Entropy of a lattice gas with plaquette interactions

Each site of the infinite square lattice is empty (0) or occupied (1). Every 2×2 block has Boltzmann weight 1 with no particle, one particle, just a pair along x or three particles; and is otherwise forbidden. Bound κ = lim Z^(1/N), where Z sums these weights on a rectangle of N sites with free boundaries. The entropy per site is ln κ.

Bounds are rounded outwards (lower ones down, upper ones up). Gaps and percentages come from the printed numbers.

Let λₙ and μₙ be the growth factors of Z per row on an open strip and on a cylinder, with rows of n sites along x. Building Z column by column instead uses a matrix S that is symmetric, because the weights are mirror symmetric. Rayleigh's principle for S, with half of a strip as trial vector, gives κ^(n−m) ≥ λₙ/λₘ for odd m < n, and tr Sⁿ gives κⁿ ≤ μₙ for even n (Calkin–Wilf).

Each growth factor is the top eigenvalue of a transfer matrix T. Rows equivalent under spatial symmetry form one class, as do those joined by a slash, which continue alike. Entry (i, j) sums the weights of all rows of class j that can follow one of class i. Rows that are forbidden, or that nothing can follow, are left out.

Strip of 1, on 0, 1: T = [1 1; 1 1], so λ₁ = 2.
Strip of 2, on 00, 01, 11: T = [1 2 1; 1 0 1; 1 2 0] has the characteristic factor x³ − x² − 5x − 2, so λ₂ ≈ 2.9354. Closing it changes nothing, so μ₂ = λ₂.
Strip of 3, on 000, 001, 010/101, 011, 111: T = [1 2 2 2 1; 1 1 0 1 1; 1 0 0 0 1; 1 1 0 1 0; 1 2 2 0 0] has the characteristic factor x⁴ − 5x³ + x² + 6x − 2, so λ₃ ≈ 4.5041.
Cylinder of 3, on 000, 001, 011, 111: T = [1 3 3 1; 1 0 0 1; 1 0 0 0; 1 3 0 0] has the characteristic factor x⁴ − x³ − 10x² − 3x + 9, so μ₃ ≈ 3.7260.
Strip of 4, on 0000, 0001, 0010, 0011, 0101, 0110, 0111, 1001, 1011, 1111: T = [1 2 2 2 2 1 2 1 2 1; 1 1 1 2 0 0 1 0 1 1; 1 1 0 0 0 0 1 0 0 1; 1 2 0 0 0 1 1 1 0 0; 1 0 0 0 0 0 0 0 0 1; 1 0 0 2 0 0 0 0 0 0; 1 1 1 1 0 0 0 0 1 0; 1 0 0 2 0 0 0 0 0 1; 1 1 0 0 0 0 1 0 0 0; 1 2 2 0 2 0 0 1 0 0] maps (49, 29, 18, 23, 11, 14, 19, 18, 14, 27) to (336, 202, 124, 158, 76, 95, 133, 122, 97, 183), so 122/18 ≤ λ₄ ≤ 133/19. Numerically, λ₄ ≈ 6.8891.
Cylinder of 4, on 0000, 0001, 0011, 0101, 0111, 1111: T = [1 4 4 2 4 1; 1 1 0 0 1 1; 1 0 2 0 0 0; 1 0 0 0 0 1; 1 1 0 0 1 0; 1 4 0 2 0 0] maps (42, 16, 11, 11, 12, 22) to (242, 92, 64, 64, 70, 128), so 92/16 ≤ μ₄ ≤ 70/12. Numerically, μ₄ ≈ 5.7833.
Cylinder of 6, on 000000, 000001, 000011, 000101, 000111, 001001, 001011, 001111, 010101, 010111, 011011, 011111, 111111: T = [1 6 6 6 6 3 12 6 2 6 3 6 1; 1 3 2 1 2 0 0 2 0 1 0 3 1; 1 2 3 0 2 0 2 2 0 0 0 0 0; 1 1 0 0 0 0 0 0 0 0 0 1 1; 1 2 2 0 2 1 0 0 0 0 1 1 0; 1 0 0 0 2 0 0 0 0 0 0 0 1; 1 0 1 0 0 0 0 1 0 0 0 0 0; 1 2 2 0 0 0 2 1 0 0 0 0 0; 1 0 0 0 0 0 0 0 0 0 0 0 1; 1 1 0 0 0 0 0 0 0 0 0 1 0; 1 0 0 0 2 0 0 0 0 0 0 0 0; 1 3 0 1 1 0 0 0 0 1 0 0 0; 1 6 0 6 0 3 0 0 2 0 0 0 0], so μ₆ ≈ 13.119.

Each eigenvalue lies between a Rayleigh quotient and the largest ratio (Tv)ᵢ/vᵢ of a positive vector (Collatz–Wielandt), and what follows uses those enclosures unrounded, or the exact values. The table skips some odd n, takes the best m, and gives the least gap so far in ln κ over the entropy, Δ ≈ 0.428 per site.
n | m | κ ≥ | κ ≤ | gap/Δ | time
2 | 1 | 1.4677 | 1.7134 | 36% | <0.01 s
3 | 1 | 1.5006 | – | 31% | <0.01 s
4 | 3 | 1.5295 | 1.5508 | 3.2% | <0.01 s
5 | 3 | 1.5319 | – | 2.9% | <0.01 s
6 | 5 | 1.5332 | 1.5358 | 0.40% | <0.01 s
8 | 7 | 1.53360 | 1.53399 | 0.059% | <0.01 s
10 | 9 | 1.533638 | 1.533710 | 0.011% | 0.01 s
12 | 11 | 1.533642 | 1.533658 | 0.0024% | 0.02 s
14 | 13 | 1.5336429 | 1.5336465 | 0.00055% | 0.1 s
16 | 15 | 1.53364303 | 1.53364388 | 0.00013% | 0.5 s

Parity matters here: λ₃/λ₂ = 1.53440 exceeds κ. In ln κ, the row n = 4 lies 0.63% of Δ below the best lower bound and 2.6% above the best upper one, whereas the naive λ₄^(1/4) = 1.620 lies 13% above the upper. Strips and cylinders with rows along y give 1.53343 ≤ κ ≤ 1.53366 up to n = 10.

Altogether 0.42764597 ≤ ln κ ≤ 0.42764653. Averaging each interaction independently, like Pauling, gives κ ≈ 2 × 11/16 = 1.3750, whose logarithm lies 26% of Δ below the lower bound.